Five quantum particles joined as a network of 6 bonds: bounds from springs

Five distinguishable particles of mass 1, except that number 5 has mass 10, move in the two-dimensional continuum at zero total momentum. They are bonded along 13, 14, 15, 23, 24, 25, and H = Σpᵢ²/2mᵢ + Σ_bonds v(r), with ħ = 1. Bound the ground-state energy E for v = −1/√r and v = r^(3/2).

Bounds are rounded outwards (lower ones down, upper ones up), and the constants in their formulas in the safe direction. Percentages come from the printed numbers.

If the kinetic energy is at least Σap², with each p conjugate to its bond, then E is at least the sum of the lowest levels e(a) of ap² + v. The naive split divides each particle's 1/2m equally among its bonds. Any springs kr²/2 on the bonds give a split that wastes nothing: if their ground state has ⟨r²⟩ = D on a bond, then a = kD²/2 and p = Σₗ⟨rₗ·r⟩pₗ/⟨r²⟩ (optimized Hall–Post). In the tables D, a and e are rounded down in turn, and sums count each bond of a row. For k = 1 the normal modes' z = ω² solve (z − 2)(z − 3)(5z² − 26z + 14) = 0, and are 0.610, 2, 3, 4.59, so Σω = ΣD ≈ 6.070.
bonds | naive a | D | a
13, 14, 23, 24 | 1/6 + 1/4 = 5/12 | 1.127382 | 0.635495
15, 25 | 1/6 + 1/40 = 23/120 | 0.780099 | 0.304277

For v = −1/√r, scaling gives e(a) ≥ −0.645655/a^(1/3). The best springs obey k ∝ 1/D^(5/4), solved by iteration (0.05 s) and rounded.
bond | naive e | e at k = 1 | tuned k | D | a | e
13 (×4) | −0.8645 | −0.7510 | 0.48 | 1.5551 | 0.5804 | −0.7741
15 (×2) | −1.1199 | −0.9600 | 1 | 0.8629 | 0.3722 | −0.8976
Summing over bonds gives E ≥ −5.6978 (naive), −4.9240 (k = 1) and −4.8916 (tuned k). Parabolas α + 0.256 kr²/2 that touch v lie above it, so envelope theory gives Σα + Σω ≤ −5.9630 + 4.7119 × √0.256, and E ≤ −3.5789. A Gaussian with variances sD has ⟨H⟩ ≤ 1.1780/s − 5.8292/s^(1/4), so E ≤ −4.6932 at s = 0.753. Write it as exp(−ρ²/4s). Any function of this hyperradius ρ sees at most −0.58900∇² − 9.4037/√ρ in 8 dimensions, the operator that reproduces those terms, so E ≤ −4.7498. A sum of 50 Gaussians reaches −4.8185 (7.6 s).
Thus −4.8916 ≤ E ≤ −4.8185. Relative to the best upper bound, the three splits fall short by 18%, 2.2% and 1.5%, and the envelope misses by 26%. Tuning the springs closes 31% of the gap left at k = 1.

For v = r^(3/2), scaling gives e(a) ≥ 1.88446 a^(3/7). The best springs obey k ∝ 1/D^(1/4), solved by iteration (0.04 s) and rounded.
bond | naive e | e at k = 1 | tuned k | D | a | e
13 (×4) | 1.2949 | 1.551695 | 0.91 | 1.175937 | 0.629186 | 1.545074
15 (×2) | 0.9283 | 1.131698 | 1 | 0.791055 | 0.312884 | 1.145308
Summing over bonds gives E ≥ 7.0362 (naive), 8.470176 (k = 1) and 8.470912 (tuned k). Parabolas α + 1.69 kr²/2 that touch v lie above it, so envelope theory gives Σα + Σω ≤ 1.2775 + 5.8626 × √1.69, and E ≤ 8.8989. A Gaussian with variances sD has ⟨H⟩ ≤ 1.46564/s + 9.57478 s^(3/4), so E ≤ 8.4798 at s = 0.403. Functions of its hyperradius see at most −0.732820∇² + 2.05950 ρ^(3/2) in 8 dimensions, so E ≤ 8.4766. A sum of 50 Gaussians reaches 8.4738 (5.4 s).
Thus 8.470912 ≤ E ≤ 8.4738. Relative to the best upper bound, the three splits fall short by 17%, 0.043% and 0.034%, and the envelope misses by 5.0%. Tuning the springs closes 20% of the gap left at k = 1.